He⁺ at 2.5 bohr from a hard wall, in an electric field of 0.02, m = 2: bounding the electron's mean position along the axis from both sides by a moment bootstrap

An electron moves at distance r from a nucleus of charge 2 fixed at the origin. An electric field of 0.02 is parallel to z. A hard wall confines it to z ≥ −2.5. E is the lowest level with angular momentum 2 about the z axis. In atomic units
  H = −∇²/2 + V, with V = z/50 − 2/r.
Take it as known from a trial state that E ≤ −0.164193. The trial state's other means are not bounds, however. The task is to bound the electron's mean position along the axis in the exact state, without a basis set.

The configurations are |z| ≤ r with z ≥ −2.5. The lowest state is unique and has no nodes beyond those that its symmetry forces, so it is χ times a function of r and z, where χ = (x + iy)². As ∇²χ = 0, ∇²(χf) = χΔf, where Δf = ∇²f + 2∇χ·∇f/χ. Then
  |∇r|² = 1, |∇z|² = 1, ∇r·∇z = z/r, Δr = 6/r, Δz = 0.
The quantity to bound is the mean of O = z. In the trial state, which comes from a large variational calculation, this mean is about 0.91 (computed).

Let ψ be the lowest state, ⟨X⟩ the mean of X with weight |ψ|², and g = ∇ ln(ψ/χ). For any function f, ⟨f(H − E)⟩ = 0, which after integrating by parts reads
  ⟨f|g|²/2 + f(V − E) − Δf/4⟩ = 0.
For any vector field Y, integrating by parts gives
  ⟨Y·g + div Y/2⟩ = 0,
where div includes the weight |χ|², so that div(h∇v) = ∇h·∇v + hΔv. Here Y and ∇f must stay bounded near the charges, have no jumps, and grow at most like a power, so that no boundary term is left. The bootstrap keeps a few of these identities, forgets that they come from a wave function, and allows any probability distribution of the configuration and of g that satisfies them. The bound is the most extreme mean of any allowed distribution. An identity that this distribution already satisfies can't improve it alone. One that it violates may not either, if other distributions tie with it. To prove a bound, add the identities with multipliers, so that f and Y become sums. Completing the square in g gives
  ⟨f(V − E) − Δf/4 + div Y/2 − |Y|²/(2f)⟩ ≤ 0, provided that f ≥ 0.
As f ≥ 0, this stays true with E raised to −0.164193. Call the function in these brackets U. Then if O + U ≥ C everywhere, ⟨O⟩ ≥ C, and if O − U ≤ C everywhere, ⟨O⟩ ≤ C. “Proved” means that this was verified rigorously for all configurations by Bernstein subdivision. Proved bounds are rounded outwards. Limits are for ε → 0⁺, and a vanishing probability can still add to a mean that is large there. The distributions are rounded, so they meet even the kept identities only to within about 3% of their terms.

Each round scans a list of 26 simple identities for single additions, taking each f with its matching Y. It also looks for groups, by adding all the identities up to some degree and, if they gain, dropping the least useful in turn. It sets aside additions that gain too little, are numerically doubtful, or would bring more than 6 new identities or 14 in all. Of the rest it keeps the one with the largest estimate of ln(old gap/new gap)/(n + 1), even if another has a better bound. Here n is the number of identities added, and the gap is to the trial state's mean of O. Any other additions shown are picked afterwards, and only if their bounds are worse and don't nearly tie. The tests on the distributions also come afterwards, and play no part in the choice.

First the lower bound. Start with (1) and (2):
  (1) f = 1: ⟨|g|²⟩/2 + ⟨z⟩/50 − 2⟨1/r⟩ − E = 0.
  (2) Y = ∇r: ⟨∇r·g⟩ + 3⟨1/r⟩ = 0.
These alone give nothing beyond the range of O itself (computed).

Round 1. Some of the candidate identities:
  (3) f = z: ⟨z|g|²⟩/2 + ⟨z²⟩/50 − 2⟨z/r⟩ − E⟨z⟩ = 0.
  (4) f = z³: ⟨z³|g|²⟩/2 − 3⟨z⟩/2 − 2⟨z³/r⟩ + ⟨z⁴⟩/50 − E⟨z³⟩ = 0.
  (5) Y = z³∇r: ⟨z³∇r·g⟩ + 9⟨z³/r⟩/2 = 0.
  (6) Y = ∇z: ⟨∇z·g⟩ = 0.
  (7) Y = z∇r: ⟨z∇r·g⟩ + 7⟨z/r⟩/2 = 0.
  (8) f = z²: ⟨z²|g|²⟩/2 − 1/2 − 2⟨z²/r⟩ + ⟨z³⟩/50 − E⟨z²⟩ = 0.
  (9) Y = z²∇r: ⟨z²∇r·g⟩ + 4⟨z²/r⟩ = 0.
Adding identities to those kept so far would give (computed):
  (6): no gain (meaning under about 1% of what is left to gain)
  (3), (4), (5) and (7): ⟨O⟩ ≥ −1.0
  (8) and (9): no gain
  (3) and (7): no gain
Keep (3), (4), (5) and (7). Leaving one of them out would give, for example (computed):
  (3), (4) and (5) alone: ⟨O⟩ ≥ −1.7
  (3), (4) and (7) alone: ⟨O⟩ ≥ −2.0
With f = 7.5 − 6.3z + 1.06z³ and Y = (5 − 3.6z + 0.47z³)∇r, ⟨O⟩ ≥ −1.08 is proved.
One more round was tried, but did not end in a better proved bound.

Now the upper bound. Start with (1) and (2).
With f = 50 and Y = 33.4∇r, ⟨O⟩ ≤ 2.95 is proved.
The allowed distribution with the largest ⟨O⟩ is about this one (computed), which no wave function has:
  probability 0.64 at r = 5, z = 5 (along +z), with g = −0.668∇r
  probability 0.25 at r = 5, z = 0 (at 90° to +z), with g = −0.668∇r
  probability 0.11 at r = 2.5, z = −2.5 (at the wall, along −z), with g = −0.668∇r

Round 1. Some of the candidate identities, tested on this distribution with E = −0.164193:
  (8) as above.
    Here the left side is 3.72 − 0.50 − 6.95 + 1.57 + 2.74 ≈ 0.58.
  (9) as above.
    Here the left side is −11.1 + 13.9 ≈ 2.8.
  (3) as above.
    Here the left side is 0.65 + 0.33 − 1.06 + 0.48 ≈ 0.40.
  (7) as above.
    Here the left side is −1.95 + 1.86 ≈ −0.09.
  (10) f = rz: ⟨rz|g|²⟩/2 − 2⟨z/r⟩ − 2⟨z⟩ + ⟨rz²⟩/50 − E⟨rz⟩ = 0.
    Here the left side is 3.42 − 1.06 − 5.85 + 1.63 + 2.51 ≈ 0.65.
  (11) Y = rz∇r: ⟨rz∇r·g⟩ + 4⟨z⟩ = 0.
    Here the left side is −10.2 + 11.7 ≈ 1.5.
  (6) as above.
    Here the left side is −0.354.
Adding identities to those kept so far would give (computed):
  (8) and (9): ⟨O⟩ ≤ 2.39
  (3) and (7): ⟨O⟩ ≤ 1.68
  (10) and (11): no gain
  (6): no gain
Keep (3) and (7). Leaving one of them out would give, for example (computed):
  (3) alone: no gain
With f = 22.8 + 8.75z and Y = (15.2 + 5z)∇r, ⟨O⟩ ≤ 1.7 is proved.
The allowed distribution with the largest ⟨O⟩ is about this one (computed), which no wave function has:
  probability 0.554 at r = 10, z = 1.7 (at 80° to +z), with g = −0.629∇r
  probability 0.44 at r = 3.7, z = 1.7 (at 63° to +z), with g = −0.629∇r
  probability 0.006 at r = 2.5, z = −2.5 (at the wall, along −z), with g = −2.92∇r
  probability 0.039ε at r = ε, z = 0 (at the origin, at 90° to +z), with g = −0.667∇r

Round 2. Some of the candidate identities, tested on this distribution with E = −0.164193:
  (6) as above.
    Here the left side is −0.169.
  (8) as above.
    Here the left side is 0.73 − 0.50 − 1.04 + 0.10 + 0.48 ≈ −0.23.
  (9) as above.
    Here the left side is −1.92 + 2.08 ≈ 0.16.
  (12) Y = z²∇z: ⟨z²∇z·g⟩ + ⟨z⟩ = 0.
    Here the left side is −0.43 + 1.67 ≈ 1.24.
  (13) Y = rz∇z: ⟨rz∇z·g⟩ + ⟨r⟩/2 + ⟨z²/r⟩/2 = 0.
    Here the left side is −1.92 + 3.59 + 0.26 ≈ 1.93.
  (14) f = r²: ⟨r²|g|²⟩/2 − 7/2 − 2⟨r⟩ + ⟨r²z⟩/50 − E⟨r²⟩ = 0.
    Here the left side is 12.3 − 3.5 − 14.4 + 2.1 + 10.1 ≈ 6.6.
  (15) Y = r²∇r: ⟨r²∇r·g⟩ + 4⟨r⟩ = 0.
    Here the left side is −38.7 + 28.7 ≈ −10.0.
  (16) f = r: ⟨r|g|²⟩/2 − 3⟨1/r⟩/2 − 2 + ⟨rz⟩/50 − E⟨r⟩ = 0.
    Here the left side is 1.48 − 0.32 − 2.00 + 0.24 + 1.18 ≈ 0.58.
  (17) Y = r∇r: ⟨r∇r·g⟩ + 7/2 = 0.
    Here the left side is −4.55 + 3.50 ≈ −1.05.
Adding identities to those kept so far would give (computed):
  (6): ⟨O⟩ ≤ 1.49
  (6), (8), (9), (12), (13) and (14): ⟨O⟩ ≤ 1.06
  (14) and (15): no gain
  (16) and (17): no gain
Keep (6), (8), (9), (12), (13) and (14). Leaving one of them out would give, for example (computed):
  (6), (8), (9), (13) and (14) alone: ⟨O⟩ ≤ 1.37
  (6), (8), (9), (12) and (14) alone: ⟨O⟩ ≤ 1.16
With f = 8.6 + 5.77z + 0.008r² + 1.1z² and Y = (5.9 + 3.2z + 0.7z²)∇r + (−1.65 + 0.09rz + 0.3z²)∇z, ⟨O⟩ ≤ 1.071 is proved.

Round 3. Adding identities to those kept so far would give (computed):
  (16) and (17): ⟨O⟩ ≤ 1.050
  (17): ⟨O⟩ ≤ 1.060
  (4) and (5): ⟨O⟩ ≤ 1.023
Keep (4) and (5). Leaving one of them out would give, for example (computed):
  (4) alone: no gain
With f = 8.75 + 5.43z + 0.006r² + 0.97z² + 0.07z³ and Y = (6.1 + 2.84z + 0.5z² + 0.08z³)∇r + (−1.88 + 0.09rz + 0.41z²)∇z, ⟨O⟩ ≤ 1.029 is proved.

Round 4. Adding identities to those kept so far would give (computed):
  (10) and (11): ⟨O⟩ ≤ 1.015
  (17): ⟨O⟩ ≤ 0.999
Keep (17). With f = 9.87 + 6.1z + 0.01r² + 1.05z² + 0.078z³ and Y = (6.63 + 0.09r + 3.23z + 0.51z² + 0.09z³)∇r + (−1.7 + 0.11rz + 0.453z²)∇z, ⟨O⟩ ≤ 1.004 is proved.

Together, −1.08 ≤ ⟨O⟩ ≤ 1.004.